A moment bootstrap for the Kondo–Heisenberg model on the kagome lattice at n = 8/9

Spin-½ electrons move on an infinite two-dimensional lattice with sites A, B and C in each cell. Each site i also has a localized spin ½, labelled i′. Each cell's bonds, with the far end's cell offset in brackets, are A–B, A–C, B–C, B–A(1,0), C–A(0,1), B–C(1,−1). Each site has four bonds.

  H = Σ_bonds [−t T_ij + J′ S_i′·S_j′] + Σ_sites J_K S_i·S_i′,

with T_ij = Σ_σ (c†_iσ c_jσ + h.c.), n_i = n_i↑ + n_i↓ and S_i the spin at i. Here t = 1, J′ = 0.5 and J_K = 1.5. There are n = 8/9 electrons per site, or 8/3 per cell, and e is the ground-state energy per site. Which families of operators raise the lower bound on e most?

Bounds on e are rounded outwards (lower ones down, upper ones up). Gaps and percentages come from the rounded bounds.

For any operators O_a, the matrix ⟨O_a† O_b⟩ is positive semidefinite. The expectation values (moments) of a ground state averaged over the symmetries of H obey this. So the least energy of all symmetric moments that do, and that have the given density, is a lower bound, which a sum of squares certifies. Sites are named by position, so B10 is site B of cell (1,0). The equation of motion
  [c↑(A11), H] = −[c↑(B01) + c↑(C10) + c↑(B11) + c↑(C11)] + 0.75(S(A11′)·σ c(A11))↑
suggests which O to try, with σ the Pauli matrices.

Positive density matrices on single bonds, kept throughout, give e ≥ −4.3495. At that optimum the amplitudes g = ⟨c†_i↑ c_j↑⟩ around the unprimed orbital of a site have Σg² = 4 × 0.4393² ≈ 0.772, above Pauli's limit ⟨n↑⟩(1 − ⟨n↑⟩) = 0.444 × 0.556 ≈ 0.247. Operators are taken from windows: those of radius 0 to 2, counted in bonds, around the sites A00 B00 C00 hold 3, 9 and 21 sites. Taking as O every c_i and c†_i in the largest window gives −2.9749. That optimum has Σg² = 4 × 0.226² ≈ 0.204. The orbital is empty, spin up, spin down or doubly occupied with probabilities 0.162, 0.3935, 0.3935 and 0.051, for which Cauchy–Schwarz allows 0.3935(√0.162 + √0.051)² ≈ 0.155, so no state has these moments. Adding b_iσ = (2n_i,−σ − 1)c_iσ and S_i′ c_i gives −2.6484. With windows of radius 0, 1 and 2 this bound is −2.9977, −2.7184 and −2.6484.

Upper bounds come from trial states. Uncorrelated sites, filled at random so as to minimize just the on-site terms, have energy −1. A Fermi sea among frozen local spins (hardly any net spin) gives e ≤ −1.9236. Separate strips holding 5/6 of the bonds, in matrix-product states of bond dimension 120, give e ≤ −1.9438. A gap is the distance from a lower bound to −1.9438, relative to the energy −1 + 1.9438 = 0.9438 gained over the uncorrelated sites.

Each round now tries every remaining family and keeps the best. One-site operators fill the window of radius 1, and the others that of radius 0, which has 3 bonds. Here a pair i, j is a bond; ñ_i = n_i − 1. Adjoints and all spin components are included, and an index may be primed. A ground state also has ⟨[H, O]⟩ = 0, which is tried for number-conserving O of low degree whose equation needs no new moments. Each entry is the rise of the rounded lower bound, in percent of the distance 0.7046 from −2.6484 to the upper bound, and 0 stands for anything under 0.05.
family | new moments at first | round 1 | round 2 | round 3
{n_i, n_i², S_i S_i′, S_i, c†_i c_j} | 83 | 43.2 | 0.9 | kept
{c_i c_i, c_i c_j} | 11 | 0 | 0 | 0
ñ_i c_j | 59 | 0 | 0 | 0
S_i c_j | 157 | 40.7 | 0.2 | 0.4
c†_i c_j c_j | 60 | 0 | 0 | 0
S_i S_j | 10 | 52.2 | kept | kept
ñ_i ñ_j | 1 | 0 | 0 | 0
{c†_i b_j, b†_i b_j} | 11 | 0.2 | 0 | 0.1
ñ_i b_j | 59 | 0.4 | 0 | 0
⟨[H, O]⟩ = 0 | 0 | 0 | 0 | 0
Most of what {n_i, n_i², S_i S_i′, S_i, c†_i c_j} offered in round 1 is also supplied by S_i S_j. Most of what S_i c_j offered in round 1 is also supplied by S_i S_j.

In the ladder each row adds to those above it. The last columns are some uncertified means at one optimum. Sums and limits use their unrounded values.
added | moments | largest matrix | seconds for this solve alone | lower bound | gap | S_i·S_i′ | T_ij | S_i′·S_j′ | Σg² | its Cauchy–Schwarz limit
bonds only | 36 | 10 | <0.1 | −4.3495 | 255% | −0.063 | 1.757 | −0.740 | 0.772 | 0.245
c_i | 49 | 21 | <0.1 | −2.9749 | 109% | −0.470 | 0.902 | −0.465 | 0.204 | 0.155
{b_i, S_i′ c_i} | 139 | 63 | 0.2 | −2.6484 | 75% | −0.172 | 0.861 | −0.667 | 0.186 | 0.243
S_i S_j | 149 | 63 | 0.2 | −2.2806 | 36% | −0.308 | 0.784 | −0.250 | 0.154 | 0.228
{n_i, n_i², S_i S_i′, S_i, c†_i c_j} | 301 | 63 | 0.3 | −2.2744 | 35% | −0.286 | 0.800 | −0.245 | 0.160 | 0.231
S_i c_j | 441 | 75 | 0.5 | −2.2717 | 35% | −0.275 | 0.807 | −0.245 | 0.163 | 0.233
all the others at once | 693 | 93 | 1 | −2.2701 | 35% | −0.272 | 0.809 | −0.244 | 0.164 | 0.234
A spin with four neighbours has Σ_j S_i·S_j ≥ −1.5. In the row '{b_i, S_i′ c_i}', the unprimed orbital of a site holds a spin with probability 0.555, which allows −0.833, yet the sum is −1.280. The later rows respect this to 0.01 on that orbital.

From the bound −2.2717 after round 3, leaving out c_i costs 0.4385; {b_i, S_i′ c_i} costs 0.2966; S_i S_j costs 0.0718; {n_i, n_i², S_i S_i′, S_i, c†_i c_j} costs 0.0078; S_i c_j costs 0.0027.

The gap 0.3263 of the best bound splits among the terms of H by the difference of their uncertified means:
term | coefficient per site | mean in the bound | in the best trial state | part of the gap
S_i·S_i′ | 1.5 | −0.272 | −0.277 | −0.008
T_ij | −2 | 0.809 | 0.684 | 0.250
S_i′·S_j′ | 1 | −0.244 | −0.160 | 0.084

Result: −2.2701 ≤ e ≤ −1.9438, a gap of 35%. The best mean-field energy found, −1.9236, is too high by 0.0202 to 0.3465.